Classical spins with Dzyaloshinskii–Moriya and pseudo-dipolar terms on the trillium lattice, with J₁, D₁ and P₂

The infinite trillium lattice has sites (2,1,−1), (0,0,0), (−1,2,1), (1,−1,2), repeated with periods (4,0,0), (0,4,0) and (0,0,4), with metric R² = x² + y² + z². Each site has a classical unit vector S in three dimensions, and each pair of class 1 has the energy J₁ S·S′ + D₁ n·(S×S′) and each pair of class 2 has the energy P₂(n·S)(n·S′). For the separation (x, y, z) from S to S′, n is the shortest integer vector along it.

class | R² | example | pairs per site
1 | 6 | (2,1,−1) to (0,0,0) | 3
2 | 14 | (0,0,0) to (3,2,1) | 6

Bound the ground-state energy per site, E₀, for (J₁, D₁, P₂) = (−3, −3, 2), (−1, 2, −1), (−1, 3, 1) and (1, 1, −1).

Decimal bounds are rounded outwards (lower ones down, upper ones up). Gaps come from the printed bounds.

The Luttinger–Tisza method relaxes |S| = 1 on every site to ⟨|S|²⟩ = 1 on average. The energy is then a quadratic form in Fourier modes, so E₀ ≥ min λ(k), where λ is the lowest eigenvalue of Λ = ½ Σ M e^(ik·r), summed over the separations r from one sublattice to another, with M the matrix of a bond S·MS′. Here k·r = ux + vy + wz, and the sublattices are those of (0,0,0), (1,−1,2), (2,1,−1) and (−1,2,1). The entries of Λ are too long to list.

Symmetric points of the zone, with some exact eigenvalues, are:
k₁ = (0°, 0°, 0°): 4D₁ − J₁ − 24P₂, −J₁ − 2D₁ − 6P₂ (×2), 2D₁ − J₁ − 2P₂ (×3), and six more
k₂ = (45°, 0°, 0°)
k₃ = (45°, 45°, 0°): 4P₂ − J₁ (×2), and ten more
k₄ = (45°, 45°, 45°): 2D₁ + 8P₂ (×4), and eight more

For (−3, −3, 2), the largest singular value of M is √63 in class 1 and 28 in class 2, so term by term E₀ ≥ −3·√63 − 6·28 ≥ −191.82.
In floating point, λ = −57, −35.9394, −60.1485, −25.4206 at the symmetric points. The least found is −60.1485, at k₃. A grid of N steps along each reciprocal period misses at most B(2π/N)²/8, where B sums bounds on Λ's second derivatives in those phases. With B = 693/4, the grids N = 8, 64, 8192 (refined only where needed, in interval arithmetic) each have the least λ = −60.1485, and so prove E₀ ≥ −73.6, −60.36, −60.1486, in 20 s.
Noncoplanar spins, optimized in the 8-site cell with periods (4,0,0), (0,4,4), (0,4,−4) (directions not listed), have energies per site, coupling by coupling, of (−2.7504, −0.8418, −56.5563) and E ≤ −60.1485. So −60.1486 ≤ E₀ ≤ −60.1485. Relative to the size of the upper bound, the gaps were 219% (terms) and 0.00017% (Luttinger–Tisza, all from the grid and rounding).

For (−1, 2, −1), the largest singular value of M is 5 in class 1 and 14 in class 2, so term by term E₀ ≥ −3·5 − 6·14 = −99.
Here λ = −32.6495, −15.4882, −23.6455, −9.4891 at the symmetric points. The least found is −33.8481, at k = (6.9°, 6.9°, 6.9°). With B = 699/8, the grids N = 8, 64, 8192 have the least λ = −33.5787, −33.8480, −33.8481, and so prove E₀ ≥ −40.4, −33.96, −33.8482, in 20 s. The eigenvector there would need |S|² in about the ratio 0.70 : 1 : 1 : 1 on the sublattices.
Noncoplanar spins with periods (4,0,0), (0,4,0), (0,0,4), pointing along [270,1963,270] at (0,0,0); [−270,1963,−270] at (3,2,1); [270,1963,−270] at (1,3,2); [−270,1963,270] at (2,1,3), have energies (−2.8542, −0.1458, −29.6495) and E ≤ −32.6495. So −33.8482 ≤ E₀ ≤ −32.6495. The gaps were 203% (terms) and 3.7% (Luttinger–Tisza).

For (−1, 3, 1), the largest singular value of M is √55 in class 1 and 14 in class 2, so term by term E₀ ≥ −3·√55 − 6·14 ≥ −106.25.
Here λ = −20.5797, −15.0573, −28.7761, −14.5498 at the symmetric points. The least found is −29.0263, at k = (30.6°, 30.6°, 0°). With B = 90, the grids N = 8, 64, 8192 have the least λ = −28.9915, −29.0257, −29.02625, and so prove E₀ ≥ −36.0, −29.14, −29.0263, in 40 s. The eigenvector there would need |S|² = (0.68, 0.68, 1.32, 1.32) on the sublattices.
Noncoplanar spins, optimized in the 8-site cell with periods (4,0,0), (0,4,4), (0,4,−4) (directions not listed), have energies (−0.9643, 0.3557, −28.1674) and E ≤ −28.7760. So −29.0263 ≤ E₀ ≤ −28.7760. The gaps were 269% (terms) and 0.87% (Luttinger–Tisza).

For (1, 1, −1), the largest singular value of M is √7 in class 1 and 14 in class 2, so term by term E₀ ≥ −3·√7 − 6·14 ≥ −91.94.
Here λ = −26.8997, −14.7850, −20.6122, −6 at the symmetric points. The least found is −27.2711, at k = (5.1°, 5.1°, 5.1°). With B = 339/4, the grids N = 8, 64, 8192 have the least λ = −26.9653, −27.2674, −27.27106, and so prove E₀ ≥ −33.6, −27.370, −27.2711, in 30 s. The eigenvector there would need |S|² = (0.73, 1.09, 1.09, 1.09) on the sublattices.
Noncoplanar spins with periods (4,0,0), (0,4,0), (0,0,4), pointing along [1952,309,309] at (0,0,0); [1952,−309,309] at (3,2,1); [1952,309,−309] at (1,3,2); [1952,−309,−309] at (2,1,3), have energies (2.80910, −0.09545, −29.61340) and E ≤ −26.8997. So −27.2711 ≤ E₀ ≤ −26.8997. The gaps were 242% (terms) and 1.4% (Luttinger–Tisza).